Freezing one spin at a time: a lower bound for a C₁₄H₁₄ dication with one hexagon in the Hubbard model

The neutral parent is C₁₄H₁₄, with the SMILES C=CC(=C)c1ccc(C(=C)C=C)cc1. Its 14 carbons, numbered in that order, have one π orbital each, and the 14 bonds are 1–2–3–4, 5–6–7–8–9–10, 11–12, 13–14, 3–5, 5–14, 8–13 and 9–11. The Hamiltonian is H = −t Σ hᵢⱼ + U Σ nᵢ↑nᵢ↓, where hᵢⱼ = Σσ (c†ᵢσ cⱼσ + h.c.) hops along a bond. Here t = 1 and U = 4, so energies are in units of t.

We bound E₀, the lowest energy of this finite lattice model with 12 π electrons, from below using only 14×14 matrices.

Bounds are rounded outwards (lower ones down, upper ones up), unless marked “about”. Gaps and percentages come from the printed numbers.

The Hückel levels are ±2.297, ±1.967, ±1.493, ±1 (twice), ±0.640 and ±0.463, so 12 free electrons close a shell below a gap of 0.177. Minimizing the one-body part and the interaction separately gives about −16.79. From above, the best determinant found, with Sᶻ = 1, gives −8.107 and a matrix-product state of bond dimension 200 gives E₀ ≤ −10.018, a correlation energy of 1.911.

Every multiplet has a state with six electrons of each spin. Write H = H↑ + H↓, where H↑ has the up spins' one-body terms and half of the interaction. The down electrons don't move in H↑ (a Falicov–Kimball model), so its minimum is found by freezing them on six atoms, raising those by 2, and filling the lowest six levels. H↓ has the same minimum. There are 3,003 patterns, in 937 symmetry classes, and all were bounded in interval arithmetic in 0.1 s. These are the lowest eight and the highest two. A bond is cut if just one of its ends holds a frozen electron.

frozen on | equivalent patterns | bonds cut | moving electrons there | energy ≥
{4, 7, 9, 10, 12, 13} | 2 | 8 | 0.75 | −5.6678
{1, 3, 4, 6, 10, 11} | 4 | 8 | 0.76 | −5.6441
{2, 4, 7, 10, 12, 13} | 2 | 9 | 0.74 | −5.6361
{1, 2, 4, 7, 12, 13} | 2 | 7 | 0.69 | −5.6346
{4, 5, 7, 10, 12, 13} | 2 | 10 | 0.77 | −5.6165
{1, 3, 4, 6, 8, 10} | 4 | 9 | 0.80 | −5.6133
{1, 7, 9, 10, 12, 13} | 2 | 8 | 0.77 | −5.6128
{1, 2, 4, 6, 10, 11} | 4 | 7 | 0.73 | −5.6075
{3, 5, 6, 7, 8, 9} | 2 | 6 | 1.02 | −4.5141
{5, 6, 7, 8, 13, 14} | 1 | 2 | 1.17 | −4.4282

With {4, 7, 9, 10, 12, 13} frozen, the filled levels are −2.044, −1.380, −1.084, −0.564, −0.414 and −0.181, and the next is 1.048. Before rounding, the filled levels add up to the table's first energy, so E₀ ≥ 2×(−5.6678) = −11.3356. That closes 81% of the distance from −16.79 to the upper bound and leaves 69% of the correlation energy.

Nothing yet makes the frozen and the moving electrons share one density, as the two spins do at Sᶻ = 0 in any multiplet. Adding Σ wᵢ(nᵢ↑ − nᵢ↓) to H↑ and subtracting it from H↓ leaves H unchanged, and keeps the halves mirror images. A moving electron now pays wᵢ and a frozen one −wᵢ. The table gives mean densities per spin and atom for the pattern above, each rounded on its own, and tuned values of w, with w₁ = 0.

equivalent atoms | frozen | moving | trial state | w
1, 12 | 1/2 | 0.37 | 0.45 | 0
2, 11 | 0 | 0.63 | 0.46 | 0.09
3, 9 | 1/2 | 0.43 | 0.39 | 0.12
4, 10 | 1 | 0.06 | 0.40 | −0.02
5, 8 | 0 | 0.61 | 0.40 | 0.12
6, 7, 13, 14 | 1/2 | 0.45 | 0.45 | 0.09

lowest patterns now | bonds cut | filled levels' sum ≥ | Σw over the pattern | energy ≥
{3, 6, 7, 9, 13, 14} | 10 | −4.8144 | 0.6 | −5.4144
{2, 7, 9, 10, 12, 13} | 9 | −5.0424 | 0.37 | −5.4124
{1, 2, 4, 5, 7, 11} | 9 | −5.0385 | 0.37 | −5.4085
{2, 6, 7, 9, 13, 14} | 9 | −4.8377 | 0.57 | −5.4077
{4, 7, 9, 10, 12, 13} | 8 | −5.1469 | 0.26 | −5.4069
{3, 7, 9, 10, 12, 13} | 10 | −5.0068 | 0.4 | −5.4068

So E₀ ≥ 2×(−5.4144) = −10.8288, and the gap shrinks by 38%, to 42% of the correlation energy. For other U and electron numbers N the same steps give:

U | N | a lowest pattern at w = 0 | bonds cut | E₀ ≥ | with tuned w | E₀ ≤ (determinant)
−4 | 12 | {2, 5, 7, 9, 12, 13} | 13 | −32.753 | −32.626 | −30.092
0.5 | 12 | {1, 4, 5, 8, 10, 12} | 10 | −15.723 | −15.608 | −15.479
2 | 12 | {4, 7, 9, 10, 12, 13} | 8 | −13.306 | −12.975 | −11.758
8 | 12 | {1, 2, 4, 7, 12, 13} | 7 | −9.522 | −8.776 | −5.511
16 | 12 | {1, 2, 4, 7, 12, 13} | 7 | −8.324 | −7.570 | −4.466
4 | 10 | {1, 2, 4, 10, 12} | 4 | −13.051 | −11.946 | −9.243
4 | 14 | {2, 4, 5, 7, 9, 12, 13} | 14 | −9.254 | −9.254 | −6.480